Barta's bound for the XXZ model on a 15-site fragment of the simple cubic lattice

For 15 spins 1/2, H = Σ (SᵢˣSⱼˣ + SᵢʸSⱼʸ + 0.5 SᵢᶻSⱼᶻ) over 22 bonds: 1–2, 1–7, 2–3, 2–8, 3–9, 4–5, 4–7, 5–6, 5–8, 6–9, 7–8, 7–10, 7–13, 8–9, 8–11, 8–14, 9–12, 9–15, 10–11, 11–12, 13–14, 14–15. Bound the lowest energy E with total Sᶻ = 1/2, and the step from E to the lowest energy with Sᶻ = 3/2.

Bounds are rounded outwards (lower ones down, upper ones up) unless marked “about”. Errors and the step's range come from the printed bounds.

Rotating the sublattice {2,5,7,9,11,14} by π about z (Marshall) makes every exchange element −1/2, so E ≥ min Hψ/ψ for any ψ > 0 on the 6435 configurations with 7 spins down. If a counts antiparallel bonds, ψ = 1 has Hψ/ψ = 2.75 − 0.75a. As a is at most 20 and averages 22×2×7×8/(15×14) = 176/15, −12.25 ≤ E ≤ −6.050.

Take ψ = tᵃ with t = 1.17. Exchanging an antiparallel bond's spins adds −½t^(the change in a) to the diagonal energy. The worst configuration at each a:
a | configurations | down spins of the worst | Hψ/ψ
20 | 8 | {1,2,5,7,9,11,14} | −2.25 − ½(t⁻¹ + 9t⁻³ + 5t⁻⁵ + 4t⁻⁷ + t⁻⁹) ≥ −7.416
19 | 4 | {1,3,5,7,9,11,14} | −2 − ½(2t + 12t⁻³ + 5t⁻⁵) ≥ −8.057
18 | 28 | {1,3,4,6,8,12,13} | −1.75 − ½(2t⁻¹ + 10t⁻³ + 2t⁻⁵ + 4t⁻⁷) ≥ −6.850
17 | 92 | {2,3,5,6,7,11,14} | −1.5 − ½(2t³ + 4t⁻¹ + 4t⁻³ + 6t⁻⁵ + t⁻⁷) ≥ −7.595
16 | 111 | {1,3,4,6,8,11,14} | −1.25 − ½(4t + 6t⁻¹ + 6t⁻³) ≥ −8.028
15 | 392 | {1,3,5,8,9,11,13} | −1 − ½(5t + 9t⁻¹ + t⁻³) ≥ −8.084
14 | 668 | {3,5,7,8,9,11,13} | −0.75 − ½(2t³ + 4t + 8t⁻¹) ≥ −8.111
13 | 816 | {3,5,7,8,9,10,13} | −0.5 − ½(t³ + 9t + 3t⁻¹) ≥ −7.848
12 | 1286 | {3,6…10,13} | −0.25 − ½(4t³ + 4t + 4t⁻¹) ≥ −7.503
11 | 1220 | {1,2,5,7,8,11,14} | −½(t⁹ + t³ + 3t + 6t⁻¹) ≥ −7.175
10 | 896 | {2,3,4,5,8,11,14} | 0.25 − ½(2t⁵ + 4t³ + 4t) ≥ −7.486
9 | 596 | {1,3,4,6,7,10,13} | 0.5 − ½(t⁹ + 2t³ + 4t + 2t⁻¹) ≥ −6.351
8 | 190 | {1,2,4,5,7,8,11} | 0.75 − ½(t⁷ + t⁵ + 3t³ + 2t + t⁻¹) ≥ −5.847
7 | 120 | {1,2,4,5,7,8,10} | 1 − ½(2t⁵ + 3t³ + 2t) ≥ −4.765
6 | 8 | {1,2,3,4,7,10,13} | 1.25 − ½(t⁷ + 2t⁵ + 3t³) ≥ −4.846
So E ≥ −8.111. Raising t worsens the row a = 14, and lowering it a = 15. Numerically, those values of a hold 21% and 15% of the true state's weight.

For comparison, a star of d bonds with Sᶻ = m has its lowest level at −Δ/4 − ½√((d+1)²/4 + (Δ² − 1)m²) if |m| ≤ (d − 1)/2, where Δ = 0.5 is the zz coupling. Its polarized states, at Δd/4, lie higher. H is the sum of the stars of 3 and 5 bonds around {2,5,7,9,11,14}, with the minima −0.125 − 4/4 and −0.125 − 6/4, so E ≥ −4×1.125 − 2×1.625 = −7.75.

The eigenvector certifies −7.02321 ≤ E ≤ −7.02320. Barta's and Rayleigh's bounds, each optimized, with parameters counted after symmetry and errors relative to that upper end:
  tᵃ (1 parameter): −8.101 (15%) and −6.822 (2.9%)
  a factor per bond and site (7 parameters): −7.615 (8.4%) and −6.958 (0.93%)
  + pairs at distance 2 (12 parameters): −7.295 (3.9%) and −7.012 (0.16%)
  + all pairs (12 parameters): −7.295 (3.9%) and −7.012 (0.16%)
Rayleigh's best t is about 1.231, and at its unrounded value Barta's bound is about −8.8.

With 6 spins down, such functions give [−7.093, −6.746]. So by them alone the step lies between −7.093 + 7.012 = −0.081 and −6.746 + 7.295 = 0.549, which doesn't even show its sign. That sector's eigenvector certifies [−6.77516, −6.77515], and the two eigenvectors narrow the difference to [0.24804, 0.24806].